Positive kernels for the spin-1 chain with Ising couplings 1/r², a transverse field, single-ion anisotropy and short-range Ising bonds

Each site n ∈ ℤ has a spin Sₙ of length 1 (ħ = 1), and

H = Σₙ Σᵣ J(r) SˣₙSˣₙ₊ᵣ + Σₙ [−1.5 Sᶻₙ + (Sᶻₙ)² + 0.5 SˣₙSˣₙ₊₁],

with J(r) = 1/r² for every r ≥ 1. Bound the ground-state energy per site, e, with no cut-off on the range.

Bounds are rounded outwards (lower ones down, upper ones up), and each term of a lower bound is rounded down. Gaps and percentages come from the printed numbers.

For a block of ℓ adjacent spins with total spin T, let Q(ℓ) = (Tˣ)² ≥ 0. Summed over positions, it holds each pair at distance r < ℓ with weight 2(ℓ − r), and each (Sˣₙ)² with weight ℓ. Since J = 1, 1/4, 1/9, 1/16, 1/25, 1/36, … is convex, the numbers a(ℓ) = [J(ℓ − 1) − 2J(ℓ) + J(ℓ + 1)]/2 are positive: a(4) = 47/3600, a(5) = 37/7200, a(6) ≈ 0.00243, a(7) ≈ 0.00129, …. Per site, the sum of a(ℓ)Q(ℓ) over ℓ ≥ 4 is ½G(0) (Sˣₙ)² + Σᵣ G(r) SˣₙSˣₙ₊ᵣ, where G equals J for r ≥ 3 and continues inwards along a straight line, G(2) = 23/144, G(1) = 5/24 and G(0) = 37/144. G is called a positive kernel because this operator is nonnegative.

Taking that operator out of H leaves J − G = 19/24 at r = 1 and 13/144 at r = 2, the short-range terms, and the self-energy −(37/288) (Sˣₙ)². This is the sum of the translates of

K = (31/48) (Sˣ₁Sˣ₂ + Sˣ₂Sˣ₃) + (13/144) Sˣ₁Sˣ₃ − (1/2) (Sᶻ₁ + Sᶻ₂ + Sᶻ₃) + (1/3) [(Sᶻ₁)² + (Sᶻ₂)² + (Sᶻ₃)²] − (37/864) [(Sˣ₁)² + (Sˣ₂)² + (Sˣ₃)²],

and so at least K's lowest level per site. The sectors of K begin at −1.19991 for even parity of the number of steps down from all spins up and −1.19894 for odd. So e ≥ −1.2.

A matrix-product state of bond dimension 24, with blocks of over 49 spins bounded piecewise by Cauchy–Schwarz, gives e ≤ −1.1642. It has ⟨Q(4)⟩ = 0.33, ⟨Q(5)⟩ = 1.23, ⟨Q(6)⟩ = 0.49, ⟨Q(7)⟩ = 1.39 and ⟨Q(12)⟩ = 0.97. Its Σ a(ℓ)⟨Q(ℓ)⟩ over 4 ≤ ℓ ≤ 49 is 0.0165, which is 46% of the gap from −1.1642 down to −1.2.

Using only blocks with ℓ ≥ 6 gives G(0), …, G(4) ≈ 0.1011, 0.0889, 0.0767, 0.0644, 0.0522, so J − G ≈ 0.9111, 0.1733, 0.0467, 0.0103. Sharing each remaining term unevenly among its copies on five spins gives

K = 0.19 Sˣ₁Sˣ₂ + 0.52 Sˣ₂Sˣ₃ + 0.5111 Sˣ₃Sˣ₄ + 0.19 Sˣ₄Sˣ₅ + 0.05 Sˣ₁Sˣ₃ + 0.0733 Sˣ₂Sˣ₄ + 0.05 Sˣ₃Sˣ₅ + 0.02335 Sˣ₁Sˣ₄ + 0.02335 Sˣ₂Sˣ₅ + 0.0103 Sˣ₁Sˣ₅ − 0.01 Sᶻ₁ − 0.41 Sᶻ₂ − 0.66 Sᶻ₃ − 0.41 Sᶻ₄ − 0.01 Sᶻ₅ + 0.02 (Sᶻ₁)² + 0.27 (Sᶻ₂)² + 0.42 (Sᶻ₃)² + 0.27 (Sᶻ₄)² + 0.02 (Sᶻ₅)² + 0.13 (Sˣ₁)² − 0.05 (Sˣ₂)² − 0.2106 (Sˣ₃)² − 0.05 (Sˣ₄)² + 0.13 (Sˣ₅)².

The sectors of K begin at −1.17095 for even parity and −1.17094 for odd. So e ≥ −1.1710 − 0.0003 (rounding of the couplings) = −1.1713.

Below, couplings that fit in a cluster are bounded by minimizing over density matrices with equal left and right marginals. The longer ones are each set to their least value, −J(r), or absorbed in a kernel that equals J at those distances. It is the straight line, or an optimized one that may hold any squares of weighted sums of 25 adjacent spins. A gap is the distance to −1.1642 as a fraction of that bound's depth below the infinite-temperature energy of 2/3.

spins | ΣJ beyond the cluster | bond by bond | gap | straight line | gap | optimized | gap | its time
3 | 0.39 | −1.502 | 18% | −1.182 | 0.97% | −1.1730 | 0.48% | 0.09 s
4 | 0.28 | −1.481 | 17% | −1.178 | 0.75% | −1.1698 | 0.31% | 0.2 s
5 | 0.22 | −1.367 | 11% | −1.1708 | 0.36% | −1.1676 | 0.19% | 3 s

Altogether −1.1676 ≤ e ≤ −1.1642. The lower bound comes from the table's optimized entry for five spins, by a separate certificate that is not printed. On five spins the optimized kernel leaves a gap of 0.0034, 60 times smaller than the 0.2028 from bounding far bonds one by one. The kernels there, and the uncertified means of SˣₙSˣₙ₊ᵣ, are:

r | J | straight-line G | optimized G | mean with the optimized G | in the trial state
0 | – | 0.101 | 0.066 | – | –
1 | 1.0 | 0.089 | 0.050 | −0.819 | −0.821
2 | 0.25 | 0.077 | 0.040 | 0.815 | 0.817
3 | 0.11 | 0.064 | 0.036 | −0.815 | −0.817
4 | 0.063 | 0.052 | 0.036 | 0.812 | 0.817